The best order of 7 unequal parallel dipoles in a quartic well

7 classical particles move on the x axis: 2 of kind A (moment q = 2, trap energy 0.5x⁴), 2 of kind B (moment q = 3, trap energy 0.75x⁴), 1 of kind C (moment q = 6, trap energy 1.5x⁴) and 2 of kind D (moment q = 9, trap energy 2.25x⁴). A pair at distance r adds qq′/r³. Find the order in the ground state, and enclose its energy E₀.

Bounds, including the cost of other orders, are rounded outwards (lower ones down, upper ones up), and the closest rival's energy down and its slack up. Percentages come from the printed bounds.

In a fixed order each pair energy is convex in x′ − x, so it lies above its tangent at trial positions, a constant force 3qq′/r⁴. The particles then decouple. With G the net force on one from the others, minimizing qx⁴/4 − Gx gives E ≥ E_trial − Σ [qx⁴/4 − Gx + ¾(G⁴/q)^(1/3)] for that whole order. Take ABDCDBA at −2.98, −2.19, −1.17, 0, 1.17, 2.19, 2.98. For each later particle, a row gives the distance, the pair energy and the force on that particle.
A₁ | 0.79, 12.169, 46.213 | 1.81, 3.036, 5.031 | 2.98, 0.453, 0.456 | 4.15, 0.252, 0.182 | 5.17, 0.043, 0.025 | 5.96, 0.019, 0.01
B₂ | 1.02, 25.443, 74.831 | 2.19, 1.714, 2.348 | 3.36, 0.712, 0.636 | 4.38, 0.107, 0.073 | 5.17, 0.043, 0.025
D₃ | 1.17, 33.716, 86.451 | 2.34, 6.322, 8.105 | 3.36, 0.712, 0.636 | 4.15, 0.252, 0.182
C₄ | 1.17, 33.716, 86.451 | 2.19, 1.714, 2.348 | 2.98, 0.453, 0.456
D₅ | 1.02, 25.443, 74.831 | 1.81, 3.036, 5.031
B₆ | 0.79, 12.169, 46.213
particle | G | qx³ | slack
A₁ | −51.917 | −52.927 | 0.0096
B₂ | −31.7 | −31.51 | 0.00042
D₃ | −15.512 | −14.415 | 0.016
C₄ | 0 | 0 | 0
D₅ | 15.512 | 14.415 | 0.016
B₆ | 31.7 | 31.51 | 0.00042
A₇ | 51.917 | 52.927 | 0.0096
The rows' pair energies sum to 15.972 + 28.019 + 41.002 + 35.883 + 28.479 + 12.169, and the trap adds 121.798. The minimum for ABDCDBA is therefore in [283.269, 283.322].

trial for ABDCDBA | lower | upper | gap/E₀
equal spacing 1 from −3, matched to the equilibrium | 119 | 307 | 66%
equilibrium rounded to 0.1 | 272 | 284 | 4.2%
equilibrium rounded to 0.01 | 283.269 | 283.322 | 0.019%
equilibrium rounded to 0.001 | 283.3068 | 283.3168 | 0.0035%

The closest rival, ABCDDBA, taken at −2.99, −2.21, −1.29, −0.12, 1.17, 2.19, 2.97, has the unbalanced forces −0.488, 0.67, 1.216, 0.321, −1.415, −1.998, 2.113, so it can't go below its energy less its slack, 285.092 − 0.261 = 284.831. Certifying all 318 orders (up to reflection) at their equilibria, in interval arithmetic, took 0.6 s. The table has the lowest 14 and the highest two.
rank | order | spacings | E, at least
1 | ABDCDBA | 0.79, 1.02, 1.17, 1.17, 1.02, 0.79 | 283.3162
2 | ABCDDBA | 0.78, 0.92, 1.17, 1.29, 1.02, 0.79 | 285.07
3 | ABDBDCA | 0.78, 1.01, 1.00, 1.00, 1.16, 0.94 | 285.09
4 | ABDDBCA | 0.78, 1.01, 1.28, 1.00, 0.91, 0.93 | 287.12
5 | AADCDBB | 0.71, 0.94, 1.17, 1.17, 1.00, 0.82 | 287.14
6 | ABDCDAB | 0.79, 1.02, 1.17, 1.17, 0.93, 0.75 | 287.32
7 | ABDBCDA | 0.78, 1.01, 0.99, 0.90, 1.15, 1.05 | 287.66
8 | ABDCBDA | 0.78, 1.01, 1.15, 0.90, 0.99, 1.04 | 287.86
9 | AADBDCB | 0.71, 0.94, 1.00, 1.00, 1.16, 0.98 | 287.86
10 | ABDADCB | 0.78, 1.01, 0.92, 0.92, 1.16, 0.98 | 288.17
11 | ABCDBDA | 0.78, 0.91, 1.15, 1.00, 1.00, 1.05 | 288.25
12 | ABBDDCA | 0.77, 0.77, 0.99, 1.28, 1.17, 0.94 | 288.64
13 | AACDDBB | 0.71, 0.85, 1.16, 1.28, 1.01, 0.82 | 288.90
14 | AADDCBB | 0.71, 0.95, 1.28, 1.16, 0.91, 0.82 | 289.03
317 | DBBAACD | 0.94, 0.71, 0.64, 0.59, 0.76, 1.10 | 347.28
318 | DBAABCD | 0.93, 0.64, 0.58, 0.64, 0.84, 1.10 | 348.17
The first equilibrium's energy is at most 283.3163. So 283.3162 ≤ E₀ ≤ 283.3163, and the ground state is ABDCDBA. Any inequivalent order costs at least 1.7 more, about 0.60% of E₀.